The monomer–dimer gas on the stacked dice lattice with two types of bond

The infinite stacked dice lattice has sites A, B and C in each cell (r₁,r₂,r₃). With a bare letter meaning cell 0, the bonds of type 1 are the translates of A–B, A–B(−1,0,0), A–B(0,−1,0), B–B(0,0,1), B–C, B–C(−1,0,0) and B–C(0,−1,0); those of type 2 are the translates of A–A(0,0,1) and C–C(0,0,1). Dimers cover bonds, no two sharing a site, with activity 3z on type 1 and z on type 2, where z = 1/2. Bound the pressure p = lim (ln Z)/N per site.

Bounds are rounded outwards (lower ones down, upper ones up), and the gaps between them come from the printed numbers.

By Heilmann–Lieb the matching polynomial's roots are real, with squares x ≤ 4×21 = 84, as a path continues along bonds of total weight at most 21. So p is the mean of g(x) = ½ ln(1 + (1/2)x), whose derivatives alternate in sign. By Godsil, ⟨xᵏ⟩ counts closed walks of length 2k on the tree of self-avoiding paths, each outward step weighted by its activity over z.

From A or C, the paths of 1, 2, … steps weigh 11, 209, 2612, 34904, 476246, and the closed walks of 2, 4, … steps 11, 11² + 3×3×21 + 2×10 = 330, 11³ + 2×11×209 + 3×3×21² + 2×10² + 2612 = 12710, then 545164 and 24837282.
From B, the paths of 1, 2, … steps weigh 24, 270, 3870, 51606, 669798, and the closed walks of 2, 4, … steps 24, 24² + 6×3×8 + 2×3×21 = 846, 24³ + 2×24×270 + 6×3×8² + 2×3×21² + 3870 = 34452, then 1515978 and 70009992.
With nine rings of 4 bonds per cell, of total weight 405, the mean first departs from that on the tree of all non-reversing paths at k = 4: 2609546/3 − 8×405/3 = 2606306/3.

For k = 0, 1, …, the moments mₖ = ⟨xᵏ⟩ begin 1, 46/3, 502, 59872/3, 2606306/3, 39894852, 1898239396, 92646792272. The means of (84 − x)xᵏ begin 206/3, 786, 66632/3, 2422942/3, 33081716, 1452928172.

A Gauss, Radau or Lobatto rule replaces the spectrum by a few weighted nodes with the same moments up to order K, fixing none, one or both ends of x's range as nodes. The others are the roots of a polynomial that is orthogonal under the weight which vanishes at those ends. The rule integrates a Hermite interpolant of g, whose remainder has one sign, so rules with a node at 0 give lower bounds and the others upper bounds.
K = 1: Lobatto gives (103/126) g(0) + (23/126) g(84), so p ≥ 0.343.
   Gauss gives g(46/3), so p ≤ 1.080.
K = 2: Radau gives 0.5317 g(0) + 0.4683 g(753/23), so p ≥ 0.668.
   Radau gives 0.9464 g(1179/103) + 0.05357 g(84) ≈ 0.902 + 0.101, so p ≤ 1.003.
K = 3: Lobatto gives 0.4863 g(0) + 0.4990 g(28.26) + 0.01467 g(84) ≈ 0 + 0.6778 + 0.0276, so p ≥ 0.705.
   Gauss, from the roots of 1201x² − 55170x + 243038, gives 0.7117 g(4.936) + 0.2883 g(41.00) ≈ 0.443 + 0.442, so p ≤ 0.885.
K = 4: Radau, from the roots of 121519x² − 7430711x + 85110113, gives 0.3780 g(0) + 0.43125 g(15.264) + 0.1907 g(45.88) ≈ 0 + 0.4648 + 0.3028, so p ≥ 0.767.
   Radau, from the roots of 157039x² − 6577073x + 24489881, gives 0.67266 g(4.131) + 0.32307 g(37.75) + 0.0042666 g(84) ≈ 0.377 + 0.483 + 0.008, so p ≤ 0.868.

Gaps are relative to the last row's midpoint, p ≈ 0.810.
K | p ≥ | p ≤ | gap/p
5 | 0.776 | 0.836 | 7.4%
6 | 0.795 | 0.830 | 4.3%
7 | 0.798 | 0.820 | 2.7%
8 | 0.804 | 0.818 | 1.7%
9 | 0.8057 | 0.8140 | 1.0%
These rules and 9 exact moments took 0.7 s. The Mayer series begins 23/6 − 251/8 + 3742/9 − 1303153/192 ≈ −6399, with growing terms. Over a range of z, K = 8 gives:
z | p ≥ | p ≤
1/8 | 0.41733 | 0.41778
1/4 | 0.5958 | 0.5990
1/2 | 0.804 | 0.818
1 | 1.035 | 1.073
2 | 1.280 | 1.359
5 | 1.616 | 1.774

The covered share of the sites is ρ = ⟨zx/(1 + zx)⟩. Its derivatives in x alternate too, and the rules without the top node are Padé approximants. These are the first few.
ρ ≤ 46z/(3 + 46z) ≤ 0.8847
ρ ≥ 1058z/(69 + 2259z) ≥ 0.4413
ρ ≤ (55246z + 729114z²)/(3603 + 165510z + 729114z²) ≤ 0.7814
ρ ≥ (5589874z + 158805092z²)/(364557 + 22292133z + 255330339z²) ≥ 0.5640
K = 9 gives 0.641 ≤ ρ ≤ 0.674. The Bethe approximation, which ignores rings, gives p ≈ 0.8099, and that is not excluded by the bounds.